When does a star of 5 + 1 + 5 relativistic bosons with masses 1, 4 and 10 collapse?

In the 3D continuum, H = Σ √(pᵢ² + mᵢ²) − GΣ mᵢmⱼ/rᵢⱼ, with ħ = c = 1. The bosons are 5 of mass 1 (A), 1 of mass 4 (B) and 5 of mass 10 (C). Bound G*, the coupling beyond which H has no lower bound.

Final and intermediate bounds are rounded outwards (lower ones down, upper ones up), with each t rounded up. Gaps come from the printed bounds.

1. Sharing out the pairs. By Kato's inequality, √(p² + m²) ≥ |p| ≥ 2/(πr) about any point. Split each pair's attraction between its two ends, and call a particle's total its load. Then H ≥ 0 if G times every load is at most 2/π. In units of G, the strengths total 10 for AA, 1000 for CC, 20 for AB, 250 for AC and 200 for BC.
Split evenly, each A carries (10 + 0.5·20 + 0.5·250)/5 = 29, B carries (0.5·20 + 0.5·200) = 110 and C carries (1000 + 0.5·250 + 0.5·200)/5 = 245. So G* ≥ 2/(π·245) ≥ 0.002598.
If A takes all of AB, A takes all of AC and B takes all of BC, each A carries (10 + 20 + 250)/5 = 56, B carries 200 and C carries (1000)/5 = 200. So G* ≥ 2/(π·200) ≥ 0.003183.

2. A collapsing state. √(p² + m²) ≤ |p| + m, and e^(−ar) has ⟨|p|⟩ = 8a/(3π). Clouds from e^(−ar) and e^(−br) have ⟨1/r₁₂⟩ = ab(a² + 3ab + b²)/(a + b)³, which is 5a/8 at a = b. Put A in a state so wide that only its rest mass counts, B in e^(−λr) and C in e^(−2λr). The kinetic energy is at most the rest mass plus 88λ/(3π). The attraction is Gλ times 1000·5·2/8 + 200·2·(1² + 3·2 + 2²)/3³ ≥ 1412.9. If that wins, ⟨H⟩ → −∞ as λ grows, so G* ≤ 88/(3π·1412.9) ≤ 0.006609.

Result: 0.003183 ≤ G* ≤ 0.006609. Relative to the upper bound, 0.006609, the gaps are 60.7% (even split) and 51.8% (tuned split).

Below collapse, use √(p² + m²) ≥ t|p| + m√(1 − t²) with t ≥ πG·load/2, so that t|p| cancels each load. From above, ⟨√(p² + m²)⟩ ≤ √(⟨p²⟩ + m²). At G = 0.002, t = 0.176, 0.629, 0.629 puts the lowest energy above 5·√(1 − 0.176²) + 4·√(1 − 0.629²) + 50·√(1 − 0.629²) ≥ 46.90. Step 2's state at λ = 1.3 puts it below 5 + √(1.3² + 4²) + 5·√(2.6² + 10²) − 0.002·1.3·1412.9 ≤ 57.20, against the rest mass 59.

Second case. The bosons are 5 of mass 3 (A), 1 of mass 4 (B) and 5 of mass 6 (C).

1. Sharing out the pairs. In units of G, the strengths total 90 for AA, 360 for CC, 60 for AB, 450 for AC and 120 for BC.
Split evenly, each A carries (90 + 0.5·60 + 0.5·450)/5 = 69, B carries (0.5·60 + 0.5·120) = 90 and C carries (360 + 0.5·450 + 0.5·120)/5 = 129. So G* ≥ 2/(π·129) ≥ 0.00493.
If A takes none of AB, A takes 0.89 of AC and B takes 0.32 of BC, each A carries (90 + 0.89·450)/5 = 98.1, B carries (60 + 0.32·120) = 98.4 and C carries (360 + 0.11·450 + 0.68·120)/5 = 98.22. So G* ≥ 2/(π·98.4) ≥ 0.00646.

2. A collapsing state. Put A in e^(−3λr), B in e^(−4λr) and C in e^(−5λr). The kinetic energy is at most the rest mass plus 352λ/(3π). The attraction is Gλ times 90·5·3/8 + 360·5·5/8 + 60·3·4·(3² + 3·3·4 + 4²)/7³ + 450·3·5·(3² + 3·3·5 + 5²)/8³ + 120·4·5·(4² + 3·4·5 + 5²)/9³ ≥ 2795.8. If that wins, ⟨H⟩ → −∞ as λ grows, so G* ≤ 352/(3π·2795.8) ≤ 0.01336.

Result: 0.00646 ≤ G* ≤ 0.01336. Relative to the upper bound, 0.01336, the gaps are 63.1% (even split) and 51.6% (tuned split).

At G = 0.004, t = 0.617, 0.619, 0.618 puts the lowest energy above 15·√(1 − 0.617²) + 4·√(1 − 0.619²) + 30·√(1 − 0.618²) ≥ 38.53. Step 2's state at λ = 0.29 puts it below 5·√(0.87² + 3²) + √(1.16² + 4²) + 5·√(1.45² + 6²) − 0.004·0.29·2795.8 ≤ 47.41, against the rest mass 49.

Third case. The bosons are 5 of mass 3 (A), 1 of mass 4 (B) and 5 of mass 10 (C).

1. Sharing out the pairs. In units of G, the strengths total 90 for AA, 1000 for CC, 60 for AB, 750 for AC and 200 for BC.
Split evenly, each A carries (90 + 0.5·60 + 0.5·750)/5 = 99, B carries (0.5·60 + 0.5·200) = 130 and C carries (1000 + 0.5·750 + 0.5·200)/5 = 295. So G* ≥ 2/(π·295) ≥ 0.002158.
If A takes all of AB, A takes all of AC and B takes all of BC, each A carries (90 + 60 + 750)/5 = 180, B carries 200 and C carries (1000)/5 = 200. So G* ≥ 2/(π·200) ≥ 0.003183.

2. A collapsing state. Put A in e^(−λr), B in e^(−2λr) and C in e^(−4λr). The kinetic energy is at most the rest mass plus 216λ/(3π). The attraction is Gλ times 90·5·1/8 + 1000·5·4/8 + 60·2·(1² + 3·2 + 2²)/3³ + 750·4·(1² + 3·4 + 4²)/5³ + 200·2·4·(2² + 3·2·4 + 4²)/6³ ≥ 3627.0. If that wins, ⟨H⟩ → −∞ as λ grows, so G* ≤ 216/(3π·3627.0) ≤ 0.006319.

Result: 0.003183 ≤ G* ≤ 0.006319. Relative to the upper bound, 0.006319, the gaps are 65.8% (even split) and 49.6% (tuned split).

At G = 0.002, t = 0.566, 0.629, 0.629 puts the lowest energy above 15·√(1 − 0.566²) + 4·√(1 − 0.629²) + 50·√(1 − 0.629²) ≥ 54.34. Step 2's state at λ = 0.71 puts it below 5·√(0.71² + 3²) + √(1.42² + 4²) + 5·√(2.84² + 10²) − 0.002·0.71·3627.0 ≤ 66.49, against the rest mass 69.